A moment hierarchy for spins 5/2 on a triply bridged pair of tetrahedra

All 8 sites have spin s = 5/2. H = Σ J Sᵢ·Sⱼ over 15 bonds:
J = 1 on 1–2, 1–3, 1–4, 2–3, 2–4, 2–7, 3–4, 3–6, 4–5, 5–6, 5–7, 5–8, 6–7, 6–8, 7–8
It has 1,679,616 states and 12 site symmetries. Enclose its ground-state energy E₀.

Bounds are rounded outwards (lower ones down, upper ones up). Gaps and percentages come from the printed bounds.

Luttinger–Tisza. As a matrix, J + diag(μ) ⪰ 0 for μ = 1 on {1,8} and 2 on {2…7}. Then H + ½Σ μSᵢ² is a sum of squares, and E₀ ≥ −½Σ μ s(s+1) = −½(2×1×8.75 + 6×2×8.75) ≥ −61.250. With s² instead, unentangled states have ⟨H⟩ ≥ −43.750.

Or split H into solvable pieces and their symmetry images, and add up the minima. S(A) sums the spins on the sites A:
  0.5 S(1,2,3,4)² ≥ 0; likewise S(5,6,7,8)²
  S₂·S₇ ≥ −(5/2)×(5/2 + 1) = −8.75; likewise S₃·S₆ and S₄·S₅
Subtract the squares' s(s+1) terms, 4×8.75 = 35. So E₀ ≥ −3×8.75 − 35 = −61.25.

From above, couple spins of sizes a and b to c (a ⊗ b → c), step by step. In a coupled state Sᵢ acts as gᵢS(A) (projection theorem), with g = 1 at first. Joining A to B adds the energy K times the product S(A)·S(B), where K = Σ J gᵢgⱼ over the bonds between them:
  Align S(1,6) to 5: g = 1/2.
  Align S(2,5) to 5: g = 1/2.
  Align S(3,8) to 5: g = 1/2.
  Align S(4,7) to 5: g = 1/2.
  S(1,6) with S(3,8), 5 ⊗ 5 → 0: product (0 − 30 − 30)/2 = −30, K = 3×1×(1/2)×(1/2) = 0.75, energy −22.5.
  S(2,5) with S(4,7), 5 ⊗ 5 → 0: product (0 − 30 − 30)/2 = −30, K = 4×1×(1/2)×(1/2) = 1, energy −30.
So E₀ ≤ −22.5 − 30 = −52.5, with S = 0.

Matrix-product states of spin 1 keeping 10, 30, 100 and 146 multiplets (2 s) certify E₀ ≤ −51.614, −53.112, −53.568 and −53.573. From below, minimize ⟨H⟩ over moments that obey ⟨O†O⟩ ≥ 0 for O in a growing span of operators, and two commutator conditions that any ground state meets. Quadratics are Sᵢ·Sⱼ, Sᵢ×Sⱼ and the symmetric traceless tensors SᵢᵃSⱼᵇ (also with i = j). Gaps are relative to the best trial energy, −53.573:
  the identity and the 8 spins, which is Luttinger–Tisza with the best μ (6 moments, <0.1 s): E₀ ≥ −61.250, gap 14%
  + quadratics on the 15 bonds (48 moments, <0.1 s): E₀ ≥ −54.849, gap 2.4%
  + quadratics on 27 pairs within distance 2 (59 moments, <0.1 s): E₀ ≥ −54.844, gap 2.4%
  + quadratics on all 28 pairs (59 moments, <0.1 s): no gain at this precision
  + ⟨[H, Sᵢ·Sⱼ×Sₖ]⟩ = 0 (59 moments, <0.1 s): no gain at this precision
  + ⟨[O†, [H, O]]⟩ ≥ 0 (59 moments, 0.2 s): E₀ ≥ −54.709, gap 2.1%
  + Sᵢ(Sⱼ·Sₖ) and Sᵢ·Sⱼ×Sₖ on connected sites (305 moments, 0.3 s): E₀ ≥ −54.237, gap 1.2%
So −6.7797 ≤ E₀/8 ≤ −6.6966. Entanglement gains at least −43.75 + 53.573 = 9.823, and the enclosure's width, 0.664, is 6.8% of that.

The quadratics gain 6.406 in reaching −54.844. That bound falls to −55.229 (6% of the gain lost) without Sᵢ·Sⱼ, falls to −60.603 (90% of the gain lost) without Sᵢ×Sⱼ and barely changes without the tensors.

Uncertified mean ⟨Sᵢ·Sⱼ⟩ in the last relaxation (trial state in brackets):
  distance 1: −2.94 (−2.69) on 6 pairs like 1–2, −2.31 (−2.45) on 6 pairs like 2–3, −7.60 (−7.59) on 3 pairs like 2–7
  distance 2: 2.40 (2.23) on 6 pairs like 1–5, 2.00 (2.10) on 6 pairs like 2–5
  distance 3: −7.15 (−6.42) on 1–8
The pieces' gap of 14% arises as the trial state's unrounded correlations give 0.5 S(1,2,3,4)² ≈ 2.1 against 0 and S₂·S₇ ≈ −7.6 against −8.75.

With ⟨H⟩ at most the trial energy, quadratics and commutators certify that in any ground state ⟨Sᵢ·Sⱼ⟩, averaged over the 6 pairs like 2–3, is in [−3.05, −1.44], out of [−8.75, 6.25]. Likewise S(S+1) ≤ 5, so the total spin is at most 1.